Two strictly correlated electrons in a super-Gaussian dot with a dome-shaped core

In the continuous plane, two electrons have a density ρ that is the sum of a part ∝ (1 − r²/4)^(3/2) for r < 2, holding 1, and a part ∝ exp(−r³/27), holding 1. Pairs at distance d repel with w = 1/d. V is the least mean repulsion of any plan, a joint distribution of the two positions with density ρ.

Bounds on the repulsion are rounded outwards (lower ones down, upper ones up). Gaps come from the printed numbers.

The distance is at most r₁ + r₂, with equality on opposite sides of the centre. Its mean is therefore at most ∫rρ ≈ 1·0.9817 + 1·2.215 ≈ 3.197, and as w is falling and convex, V ≥ w(∫rρ) ≥ 0.312. Placing the second electron at −r₁ gives V ≤ ∫ρ/(4r) ≤ 0.534. Convexity also makes it best to match small radii with large ones, since swapping partners brings two distances closer together whenever one pair has both larger radii. With N(r) the mean number within r, the optimal plan has N(r₁) = t and N(r₂) = 2 − t, for t uniform in (0, 1). The two radii meet at r = 1.35.

To bound its energy, cut t into K equal slices. Since w is convex, a pair's mean repulsion in a slice is at least w at its mean distance (Jensen), and at most the chord of w there, drawn across all distances that the positions' ranges allow (w at the least, if they are unbounded). For K = 5, with the chords from unrounded radii:
t | inner radius | outer radius | mean distance | repulsion ≥ | ≤
0 to 0.2 | 0 to 0.529 | 3.09 to ∞ | 0.3493 + 3.697 | 0.2471 | 0.3232
0.2 to 0.4 | 0.529 to 0.767 | 2.44 to 3.09 | 0.6530 + 2.752 | 0.2936 | 0.2988
0.4 to 0.6 | 0.767 to 0.967 | 1.90 to 2.44 | 0.86882 + 2.1676 | 0.3293 | 0.3344
0.6 to 0.8 | 0.967 to 1.16 | 1.58 to 1.90 | 1.062 + 1.722 | 0.3591 | 0.3622
0.8 to 1 | 1.16 to 1.35 | 1.35 to 1.58 | 1.2535 + 1.4601 | 0.3685 | 0.3708

Averaging over the slices, with the last upper bound standing for V in gap/V:
K | V ≥ | V ≤ | gap/V | time
1 | 0.312 | 0.740 | 134% | <0.01 s
2 | 0.317 | 0.420 | 32% | <0.01 s
5 | 0.31952 | 0.33788 | 5.7% | 0.01 s
20 | 0.32002 | 0.32199 | 0.62% | 0.03 s
100 | 0.320085 | 0.320278 | 0.060% | 0.2 s
500 | 0.3200915 | 0.3201147 | 0.0072% | 0.8 s

The dual certificate is the Kantorovich potential u, with u′(r) = w′(r + f), where f is the partner's radius, and u(∞) = 0. Then u(r₁) + u(r₂) − w(d) is greatest on the plan, where it equals 0.615, so V = ∫ρu − 0.615. Uncertified values:
r | N(r) | f | w(r + f) | u(r) | u(f)
0.12 | 0.011 | 4.65 | 0.210 | 0.610 | 0.214
0.26 | 0.050 | 3.965 | 0.237 | 0.603 | 0.248
0.46 | 0.153 | 3.294 | 0.266 | 0.590 | 0.290
0.66 | 0.304 | 2.73 | 0.295 | 0.575 | 0.335
0.82 | 0.451 | 2.301 | 0.320 | 0.560 | 0.375
0.97 | 0.603 | 1.895 | 0.349 | 0.543 | 0.421
1.1 | 0.740 | 1.656 | 0.363 | 0.526 | 0.451
1.3 | 0.948 | 1.41 | 0.369 | 0.499 | 0.485
1.4 | 1.046 | 1.306 | 0.370 | 0.486 | 0.498
1.7 | 1.291 | 1.07 | 0.361 | 0.445 | 0.530
2.4 | 1.584 | 0.783 | 0.314 | 0.365 | 0.563
3.3 | 1.848 | 0.458 | 0.266 | 0.290 | 0.591